Pairing of 15 active nucleons in orbits of a spherical Nilsson potential: quasi-spin bounds

Above a frozen core, the model keeps five levels (0h11/2, 1d3/2, 2s1/2, 0h9/2, 0i13/2) at ε = 0, 1, 1.3, 5.3, 6.1 MeV, with room for 6, 2, 1, 5, 7 time-reversed pairs. Of the 15 nucleons, one in 0h11/2 stays unpaired (seniority 1), and its fixed energy 0 is left out. With p_j pairs in level j, and S₊ = Σ S_j₊ creating a pair in any state,
H = 2 p₂ + 2.6 p₃ + 10.6 p₄ + 12.2 p₅ − G S₊S₋, G = 0.8 MeV.
Bound the lowest energy E in this sector.

Bounds are rounded outwards (lower ones down, upper ones up), and the terms that go into them to the safe side. Gaps come from the printed numbers, unless stated otherwise.

Blocking leaves Ω = 5, 2, 1, 5, 7 places for 7 pairs. The levels are quasi-spins 5/2, 1, 1/2, 5/2, 7/2, with S_j₊S_j₋ = p_j(Ω_j − p_j + 1). The Fermi sea p = (5, 2, 0, 0, 0) gives E ≤ 4 − 0.8·(5·1 + 2·1) = −1.6. The total quasi-spin is ≤ 10, so its Casimir gives S₊S₋ ≤ 7·14 = 98 and E ≥ 4 − 0.8·98 = −74.4. The state φ that attains 98 fills each level to 7/20, and has energy (7/20)·145 − 78.4 ≤ −27.6.

Cauchy–Schwarz. With weights w = 0.28, 0.14, 0.1, 0.21, 0.27 of sum 1, S₊S₋ ≤ Σ S_j₊S_j₋/w_j, so H ≥ Σ f_j(p_j) with convex f_j:
f₁ = −(0.8/0.28) p(6 − p), increments −14.3, −8.6, −2.9, 2.9, 8.6
f₂ = 2 p − (0.8/0.14) p(3 − p), increments −9.4, 2.0
f₃ = 2.6 p − (0.8/0.1) p(2 − p), increments −5.4
f₄ = 10.6 p − (0.8/0.21) p(6 − p), increments −8.4, −0.8, 6.8, 14.4, 22.0
f₅ = 12.2 p − (0.8/0.27) p(8 − p), increments −8.5, −2.6, 3.3, 9.2, 15.2, 21.1, 27.0
The 7 smallest increments end at −2.9 (next: −2.6) and give p = (3, 1, 1, 1, 1), so E ≥ −25.72 − 9.43 − 5.4 − 8.45 − 8.55 ≥ −57.6.

Pair vibrations (RPA). Close the lowest three levels, with eight pairs and energy 6.6. Let b = S_j₋/√Ω_j above and S_j₊/√Ω_j below. Then b†b is at most the number of excitations and [b, b†] ≤ 1, so Bogoliubov's sum of squares for true bosons, if stable, still bounds H from below. Give the bosons the coupling 0.25, and bound the other 0.55 of G by the Casimir. The modes solve
5/z + 2/(z − 2) + 1/(z − 2.6) + 5/(10.6 − z) + 7/(12.2 − z) = 1/0.25.
At z = 4.85 the left side is at most 1.0310 + 0.7018 + 0.4445 + 0.8696 + 0.9524 < 1/0.25, so this chemical potential is stable, and the roots below that are ≤ 0.94, 2.39 and 4.85. Their shifts from the closed levels give the zero-point energy, and the missing pair counts at the chemical potential, so E ≥ 6.6 − 4.85 − (0.94 − 0) − (2.39 − 2) − (4.85 − 2.6) − 0.55·98 ≥ −55.8.

Barta. No off-diagonal element of H is positive, so E is at least the least local energy Hψ/ψ of any ψ > 0. With the amplitude Π x_j^p_j on each placement of the 7 pairs, Hψ/ψ = Σ 2ε_j p_j − G[7 + (Σ p_j/x_j)(Σ (Ω_j − p_j) x_j)]. For x = 1, 0.84, 0.8, 0.5, 0.47, the five lowest of the 139 fillings p and the highest are
(5, 2, 0, 0, 0): 4 − 0.8·(7 + 7.381·6.59) ≥ −40.52
(5, 1, 1, 0, 0): 4.6 − 0.8·(7 + 7.441·6.63) ≥ −40.47
(4, 2, 1, 0, 0): 6.6 − 0.8·(7 + 7.631·6.79) ≥ −40.46
(0, 0, 0, 5, 2): 77.4 − 0.8·(7 + 14.256·9.83) ≥ −40.31
(0, 0, 0, 4, 3): 79 − 0.8·(7 + 14.383·9.86) ≥ −40.06
(3, 0, 0, 0, 4): 48.8 − 0.8·(7 + 11.5107·8.39) ≥ −34.06
So E ≥ −40.52.

Two-level pieces. Write H as a sum of four pieces, each with one step of the spectrum and a share of G, so that E is at least the sum of their minima. With q pairs above level k, a piece is tridiagonal in q, for two quasi-spins that Perron–Frobenius makes maximal.
k | piece | quasi-spins | q | lowest ≥
1 | 2 q − 0.128 S₊S₋ | 5/2, 15/2 | 2 to 7 | −3.58
2 | 0.6 q − 0.04 S₊S₋ | 7/2, 13/2 | 0 to 7 | −1.71
3 | 8 q − 0.544 S₊S₋ | 4, 6 | 0 to 7 | −26.73
4 | 1.6 q − 0.088 S₊S₋ | 13/2, 7/2 | 0 to 7 | −6.09
Piece 1 has diagonal (−0.224, −0.016, 0.704, 1.936, 3.68, 5.936) and off-diagonal −0.128·(√195, √384, √495, √480, √315). Shifted by 3.58, its pivots are 3.36, 2.61, 1.88, 1.19, 0.659, 1.7 > 0.
Piece 2 has diagonal (−0.28, −0.4, −0.36, −0.16, 0.2, 0.72, 1.4, 2.24) and off-diagonal −0.04·(√91, √288, √495, √640, √675, 24, √343). Shifted by 1.71, its pivots are 1.43, 1.21, 0.969, 0.732, 0.512, 0.319, 0.225, 1.5 > 0.
Piece 3 has diagonal (−7.616, −8.32, −6.848, −3.2, 2.624, 10.624, 20.8, 33.152) and off-diagonal −0.544·(√168, √396, √600, √720, √720, √588, √336). Shifted by 26.73, its pivots are 19.1, 15.8, 12.5, 9.29, 6.42, 4.15, 5.63, 42 > 0.
Summing all four, E ≥ −38.11.

The projected BCS state (S₁₊ + 0.87 S₂₊ + 0.83 S₃₊ + 0.49 S₄₊ + 0.45 S₅₊)⁷|blocked⟩/7! has a squared norm of about 299, the t⁷ coefficient of (1 + t)⁵ (1 + 0.7569 t)² (1 + 0.6889 t) (1 + 0.2401 t)⁵ (1 + 0.2025 t)⁷. It has ⟨p⟩ ≈ 2.91, 1.02, 0.483, 1.17, 1.43 and, from unrounded values, Σ 2ε_j⟨p_j⟩ ≤ 33.0813 and ⟨S₊S₋⟩ ≥ 86.8535, so E ≤ 33.0813 − 0.8·86.8535 ≤ −36.401. Barta's least and greatest local energies Hψ/ψ for a converged ψ > 0 (139 components, 20 ms) give −36.416 ≤ E ≤ −36.415, with ⟨p⟩ ≈ 2.91, 1.02, 0.485, 1.18, 1.42. That upper bound is a gain of 34.815 MeV on the sea, of which this projected state misses 0.040%.

The column G = 0.8 gives the gap from each lower bound above to −36.415, as a share of that gain. The other two use their own gains, and retuned, unrounded bounds.
method | G = 0.2 | G = 0.8 | G = 3.2 | time
Casimir | 1475% | 109% | 18% | <1 ms
Cauchy–Schwarz | 222% | 61% | 32% | 50 ms
bosons | 69% | 56% | 11% | 80 ms
Barta | 182% | 12% | 0.41% | 20 ms
two-level pieces | 117% | 4.9% | 0.17% | 40 ms